Free energy of the Blume–Capel model on a two-dimensional net with coordination 4 and 5

The infinite net has sites A, B, C and D in each cell (x,y). The bonds are A–A(1,0), A–B, A–B(1,0), A–D(0,−1), B–C, B–C(−1,0), C–D, C–D(−1,0), D–D(1,0) and their translates, where a bare letter means cell 0. Each site has a spin σ = +1, 0 or −1. The Boltzmann weight has a factor 2^(σᵢσⱼ) for each bond and (1/10)^(σᵢ²) for each site. Z sums these weights on a box of N sites with free boundaries. Bound p = lim (ln Z)/N, which is −βf per site.

Bounds are rounded outwards (lower ones down, upper ones up). Gaps and percentages come from the printed numbers.

Give the states +, 0, − independent probabilities (1/12, 5/6, 1/12) on every site. By Gibbs–Bogoliubov, p is at least any state's entropy plus its mean log weight, here 0.5661 + (1/6) ln(1/10), so p ≥ 0.1823.

Order the sites by y, then x, then letter, and write the weight as a product of one factor W per site, which depends on that site and on a few earlier ones, its shield. Summing over the last site turns its W into a number R(shield), and so on backwards, so each site multiplies Z by between min R and max R. Moving a positive factor from some sites in one W to their translates in another leaves p unchanged, and can make R more even. Each site is numbered 0, and its shield 1, 2, … is the first k of its list, but always includes those before the semicolon, with which it interacts.
A: A(−1,0), D(0,−1); D(1,−1), C(−1,0), D(−1,0), D(2,−1)
B: A, C(−1,0), A(−1,0); D(−1,0), D(1,−1), D(2,−1)
C: B, D(−1,0); A, D(1,−1), D(2,−1), D(3,−1)
D: C, D(−1,0); A, D(1,−1), D(2,−1), D(−2,0)
Shield states are listed up to reversing all spins.

With nothing moved, only the sites that interact with site 0 matter.
A: W = 2^(σ₀σ₁ + σ₀σ₂) · (1/10)^(σ₀²), so R(++) = 2/5 + 1 + 1/40 = 57/40, R(+0) = R(0+) = 1/5 + 1 + 1/20 = 5/4, R(+−) = R(00) = 2×1/10 + 1 = 6/5.
B: W = 2^(σ₀σ₁ + σ₀σ₂ + σ₀σ₃) · (1/10)^(σ₀²), so R(+++) = 4/5 + 1 + 1/80 = 29/16, R(++0) = R(+0+) = R(0++) = 2/5 + 1 + 1/40 = 57/40, R(+0−) = R(+−0) = R(0+−) = R(000) = 2×1/10 + 1 = 6/5, and otherwise R = 5/4.
C: W = 2^(σ₀σ₁ + σ₀σ₂) · (1/10)^(σ₀²), so R(++) = 2/5 + 1 + 1/40 = 57/40, R(+0) = R(0+) = 1/5 + 1 + 1/20 = 5/4, R(+−) = R(00) = 2×1/10 + 1 = 6/5.
D: W = 2^(σ₀σ₁ + σ₀σ₂) · (1/10)^(σ₀²), so R(++) = 2/5 + 1 + 1/40 = 57/40, R(+0) = R(0+) = 1/5 + 1 + 1/20 = 5/4, R(+−) = R(00) = 2×1/10 + 1 = 6/5.
Hence 6/5 × 6/5 × 6/5 × 6/5 ≤ e^(4p) ≤ 57/40 × 29/16 × 57/40 × 57/40, and 0.182 ≤ p ≤ 0.415.

At k = 2, move factors from 1 of D to 0 of C; 2 of D to 0 of D and 1,2 of D to 0,2 of C.
A: W = 2^(σ₀σ₁ + σ₀σ₂) · (1/10)^(σ₀²), so R(++) = 2/5 + 1 + 1/40 = 57/40, R(+0) = R(0+) = 1/5 + 1 + 1/20 = 5/4, R(+−) = R(00) = 2×1/10 + 1 = 6/5.
B: W = 2^(σ₀σ₁ + σ₀σ₂ + σ₀σ₃) · (1/10)^(σ₀²), so R(+++) = 4/5 + 1 + 1/80 = 29/16, R(++0) = R(+0+) = R(0++) = 2/5 + 1 + 1/40 = 57/40, R(+0−) = R(+−0) = R(0+−) = R(000) = 2×1/10 + 1 = 6/5, and otherwise R = 5/4.
C: W = 2^(σ₀σ₁ + σ₀σ₂) · (1/10)^(σ₀²) · (18/17)^(σ₀²) · (10/9)^(σ₀σ₂), so R(++) = 0.4706 + 1 + 0.0238 ≈ 1.494, R(+0) = 0.212 + 1 + 0.053 = 1.265, R(+−) = 0.095 + 1 + 0.118 = 1.213, R(0+) = 0.235 + 1 + 0.048 = 1.283, R(00) = 2×0.106 + 1 = 1.212.
D: W = 2^(σ₀σ₁ + σ₀σ₂) · (1/10)^(σ₀²) · (17/18)^(−σ₀² + σ₁² + σ₂²) · (9/10)^(σ₁σ₂), so R(++) = 0.340 + 0.803 + 0.021 = 1.164, R(+0) = R(0+) = 0.200 + 0.944 + 0.050 = 1.194, R(+−) = 2×0.105 + 0.991 = 1.201, R(00) = 2×0.106 + 1 = 1.212.
Hence, rounding outwards, 6/5 × 6/5 × 1.211 × 1.164 ≤ e^(4p) ≤ 57/40 × 29/16 × 1.495 × 1.212, and 0.176 ≤ p ≤ 0.386.

At k = 3, move factors from 1 of A to 0 of A; 1 of D to 0 of C; 2 of D to 0 of D; 1,2 of A to 0,3 of A; 1,3 of B to 0,1 of A; 2,3 of B to 0,3 of C and 1,2 of D to 0,2 of C.
A: W = 2^(σ₀σ₁ + σ₀σ₂) · (1/10)^(σ₀²) · (22/21)^(σ₀² − σ₁²) · (9/8)^(σ₀σ₁ + σ₀σ₃ − σ₁σ₂), so R(+++) = 0.450 + 0.848 + 0.018 = 1.316, R(++0) = 1.268, R(++−) = 1.226, R(+0+) = 1.247, R(+00) = 1.224, R(+0−) = 0.200 + 0.955 + 0.050 = 1.205, R(+−+) = 1.305, R(+−0) = 1.300, R(+−−) = 1.299, R(0++) = 1.282, R(0+0) = 1.262, R(0+−) = 1.245, R(00+) = 1.211, R(000) = 1.210.
B: W = 2^(σ₀σ₁ + σ₀σ₂ + σ₀σ₃) · (1/10)^(σ₀²) · (8/9)^(σ₁σ₃) · (12/13)^(σ₂σ₃), so R(+++) = 58/39, R(++0) = 57/40, R(++−) = 39/160 + 39/32 + 39/640 = 195/128, R(+0+) = 19/15, R(+00) = R(0+0) = R(00+) = 5/4, R(+0−) = 27/20, R(+−+) = 65/54, R(+−0) = R(000) = 2×1/10 + 1 = 6/5, R(+−−) = 135/104, R(0++) = 171/130, R(0+−) = 13/10.
C: W = 2^(σ₀σ₁ + σ₀σ₂) · (1/10)^(σ₀²) · (21/20)^(σ₀²) · (13/12)^(σ₀σ₃) · (11/10)^(σ₀σ₂), so R(+++) = 0.501 + 1 + 0.022 = 1.523, R(++0) = 1.486, R(++−) = 1.452, R(+0+) = 1.276, R(+00) = 1.263, R(+0−) = 1.251, R(+−+) = 1.210, R(+−0) = 1.211, R(+−−) = 1.213, R(0++) = 1.294, R(0+0) = 1.279, R(0+−) = 1.265, R(00+) = 1.211, R(000) = 2×0.105 + 1 = 1.210.
D: W = 2^(σ₀σ₁ + σ₀σ₂) · (1/10)^(σ₀²) · (20/21)^(−σ₀² + σ₁² + σ₂²) · (10/11)^(σ₁σ₂), so R(+++) = R(++0) = R(++−) = 0.346 + 0.825 + 0.022 = 1.193, R(+−+) = R(+−0) = R(+−−) = 2×0.1048 + 0.9977 ≈ 1.207, R(00+) = R(000) = 2×0.105 + 1 = 1.210, and otherwise R = 1.202.
Hence, rounding outwards, 1.204 × 6/5 × 1.210 × 1.192 ≤ e^(4p) ≤ 1.317 × 195/128 × 1.523 × 1.210, and 0.183 ≤ p ≤ 0.327.

Next, arbitrary moved factors are optimized for each side separately, the lower one by a local search. The upper bound is then the Markov entropy decomposition, which replaces the entropy per site by that of a site given its shield. Gaps are relative to Δ = p + 0.4364, the gain over uniformly random states, which is 0.638 at the midpoint of the best bounds.
k | shield states | p ≥ | p ≤ | gap/Δ | time
2 | 29 | 0.187 | 0.222 | 5.5% | 0.2 s
3 | 56 | 0.192 | 0.214 | 3.4% | 0.3 s
4 | 164 | 0.1994 | 0.2047 | 0.83% | 0.5 s
5 | 488 | 0.2009 | 0.2028 | 0.30% | 1 s
6 | 1,460 | 0.20167 | 0.20201 | 0.053% | 6 s

The Bethe approximation, 0.2001, lies 0.25% of Δ below the best lower bound. At k = 5, the upper bound is 0.415 with nothing moved, 0.2346 with one-site factors, 0.2030 with pairs and 0.2028 with triples, as with all factors.

The local distribution that attains the k = 6 upper bound has, uncertified, ⟨σᵢσⱼ⟩ = 0.033 and ⟨σᵢ²⟩ = 0.204, against 0 and 0.167 in the product state. With the weight (1/10)^(σᵢ²) changed to w^(σᵢ²), the bounds on p are these.
w | product state ≥ | k = 5 ≥ | k = 5 ≤
1/20 | 0.095 | 0.10043 | 0.10067
1/15 | 0.124 | 0.13398 | 0.13454
1/10 | 0.182 | 0.2009 | 0.2028
1/8 | 0.223 | 0.2507 | 0.2545
1/6 | 0.287 | 0.3329 | 0.3412
1/4 | 0.424 | 0.492 | 0.516